Eleven strictly correlated electrons in an exponential cloud with a dome-shaped core

In continuous three-dimensional space, eleven electrons have a density ρ that is the sum of a part ∝ (1 − r²/4)² for r < 2, holding 0.5, and a part ∝ exp(−2r/3), holding 10.5. Pairs at distance d repel with w = 1/√(d² + 0.25). V is the least mean repulsion of any plan, a joint distribution of the 11 positions with density ρ.

Bounds on V are rounded outwards (lower ones down, upper ones up), and percentages come from the printed numbers unless stated otherwise.

A first bound uses only ∫r²ρ = 0.5·(4/3) + 10.5·27 = 1705/6. As Σ_{i<j} d² = 11Σ|r_i|² − |Σr_i|², the mean d² of the 55 pairs is at most (1/5)·(1705/6) ≈ 56.83, and since w is falling and convex in d², V is at least 55 times w at that d²: V ≥ 7.27.

Upper bounds. The mean number N(r) within r is 1, 2, … at r = 1.33, 1.95, 2.52, 3.06, 3.59, 4.16, 4.79, 5.55, 6.53, 8.09. Cut ρ into 2200 thin shells of equal weight, deal them into 200 equally likely configurations, optimize each one's angles and rotate it at random. Placing electrons at N(r) = t, 1 + t, 2 + t, … for 0 < t < 1 gives V ≤ 9.7738, the zigzag t, 2 − t, 2 + t, 4 − t, 4 + t, … gives 9.7417, and annealing the deal gives 9.7371 (8 s).

Lower bounds. Suppose w ≥ g = u(r) + u(r′) + Σ_{l≤L} K_l(r, r′) P_l(cos θ) at all radii and mutual angles θ, where each kernel K_l is positive semidefinite. Summed over all pairs and self-pairs, its term is a sum of squared multipole moments, which average at least those of ρ (zero for l > 0). So V ≥ 10∫ρu + ½∬ρρK₀ − ½Σ∫ρK_l(r, r). A semidefinite program finds g in 20 radial splines, and interval arithmetic checks it everywhere, lowering it slightly where needed. Gaps to the best plan are relative to its repulsion:
L | unknowns | V ≥ | gap | time | g at r = r′ = 3.9
0 | 210 | 7.5558 | 22% | 5 s | 0.128
1 | 420 | 9.4229 | 3.2% | 8 s | 0.179 + 0.072 cos θ
2 | 630 | 9.6718 | 0.67% | 8 s | 0.195 + 0.095 cos θ + 0.028 P₂
3 | 840 | 9.7208 | 0.17% | 13 s | 0.203 + 0.110 cos θ + 0.045 P₂ + 0.012 P₃
4 | 1050 | no gain | 0.17% | 15 s | 0.203 + 0.110 cos θ + 0.045 P₂ + 0.012 P₃
Terms of g under 0.0005 in size are left out.

So 9.7208 ≤ V ≤ 9.7371. What follows is uncertified. In the best plan, multipole fluctuations account for 7% of the unrounded gap (l = 0), 7% (l = 1), 11% (l = 2) and 19% (l = 3). The rest is any other l, w − g on the plan's pairs, and discretization.

The bound's derivative approximates the Kantorovich potential v = δV/δρ; a trap −v would balance the repulsion. The last three columns are averages over the best plan, for an electron at r and for the count within r:
r | N(r) | ρ | v − v(11) | outward force | distance to nearest neighbour | count's variance
0.69 | 0.20 | 0.13 | 2.02 | 0.18 | 2.6 | 0.16
1.1 | 0.65 | 0.091 | 1.92 | 0.26 | 2.4 | 0.23
1.8 | 1.76 | 0.040 | 1.71 | 0.33 | 2.6 | 0.42
2.4 | 2.77 | 0.025 | 1.51 | 0.33 | 2.8 | 0.51
3 | 3.89 | 0.017 | 1.32 | 0.31 | 3.0 | 0.20
3.6 | 5.02 | 0.011 | 1.14 | 0.29 | 3.4 | 0.94
4.2 | 6.07 | 0.0075 | 0.972 | 0.26 | 3.8 | 0.96
4.9 | 7.16 | 0.0047 | 0.804 | 0.23 | 4.2 | 0.56
5.7 | 8.18 | 0.0028 | 0.638 | 0.19 | 4.9 | 0.54
6.9 | 9.29 | 0.0012 | 0.434 | 0.15 | 5.6 | 1.05
9.2 | 10.41 | 0.00027 | 0.153 | 0.098 | 7.4 | 0.24
11 | 10.76 | 8.1×10⁻⁵ | 0 | 0.073 | 9.2 | 0.18

How closely the rounded series for g follow w at r = r′ = 3.9:
θ | w | L = 1 | L = 2 | L = 4
15° | 0.882 | 0.249 | 0.312 | 0.359
30° | 0.481 | 0.241 | 0.295 | 0.330
45° | 0.330 | 0.230 | 0.269 | 0.290
60° | 0.254 | 0.215 | 0.239 | 0.247
75° | 0.209 | 0.198 | 0.208 | 0.209
90° | 0.181 | 0.179 | 0.181 | 0.181
105° | 0.161 | 0.160 | 0.159 | 0.161
120° | 0.148 | 0.143 | 0.144 | 0.148
150° | 0.132 | 0.117 | 0.130 | 0.132
180° | 0.128 | 0.107 | 0.128 | 0.126

Each program's dual is a relaxed pair distribution. In any plan 11 + 2⟨Σ_{i<j} P_l(cos θ)⟩ is a mean square, but these distributions need to keep it nonnegative only for l ≤ L:
l | L = 1 | L = 2 | L = 4 | plan
1 | 0.1 | 0.1 | 0.2 | 0.2
2 | −38 | 1.7 | 1.2 | 1.0
3 | 23 | −27 | 3 | 4
4 | 43 | 49 | 15 | 11
5 | −4 | −2.3 | 24 | 15
6 | −8 | 28 | 7 | 12

Some of the plan's configurations, as radii and angles from the outermost, with their repulsion before rounding:
8.9 at 0°, 8.4 at 130°, 7.1 at 115°, 6.1 at 99°, 3.8 at 66°, 3.3 at 58°, 3.2 at 136°, 2.6 at 38°, 2.5 at 121°, 2.1 at 114°, 0.54 at 70°: repulsion 9.59
10 at 0°, 7.3 at 127°, 7.2 at 126°, 5.5 at 94°, 4.0 at 66°, 3.9 at 65°, 3.2 at 142°, 2.7 at 28°, 2.0 at 113°, 2.0 at 112°, 0.81 at 67°: repulsion 9.61
10 at 0°, 6.3 at 112°, 5.8 at 85°, 5.4 at 84°, 4.3 at 75°, 3.8 at 125°, 3.8 at 152°, 2.5 at 44°, 2.5 at 48°, 1.5 at 124°, 0.99 at 92°: repulsion 9.83
8.6 at 0°, 7.9 at 100°, 4.6 at 77°, 4.6 at 74°, 4.5 at 91°, 4.4 at 132°, 4.3 at 153°, 2.8 at 59°, 1.8 at 27°, 1.7 at 111°, 1.1 at 124°: repulsion 9.87
14 at 0°, 6.3 at 118°, 5.8 at 105°, 5.2 at 78°, 4.8 at 71°, 3.2 at 135°, 3.1 at 140°, 3.0 at 48°, 3.0 at 41°, 1.3 at 100°, 1.1 at 86°: repulsion 9.60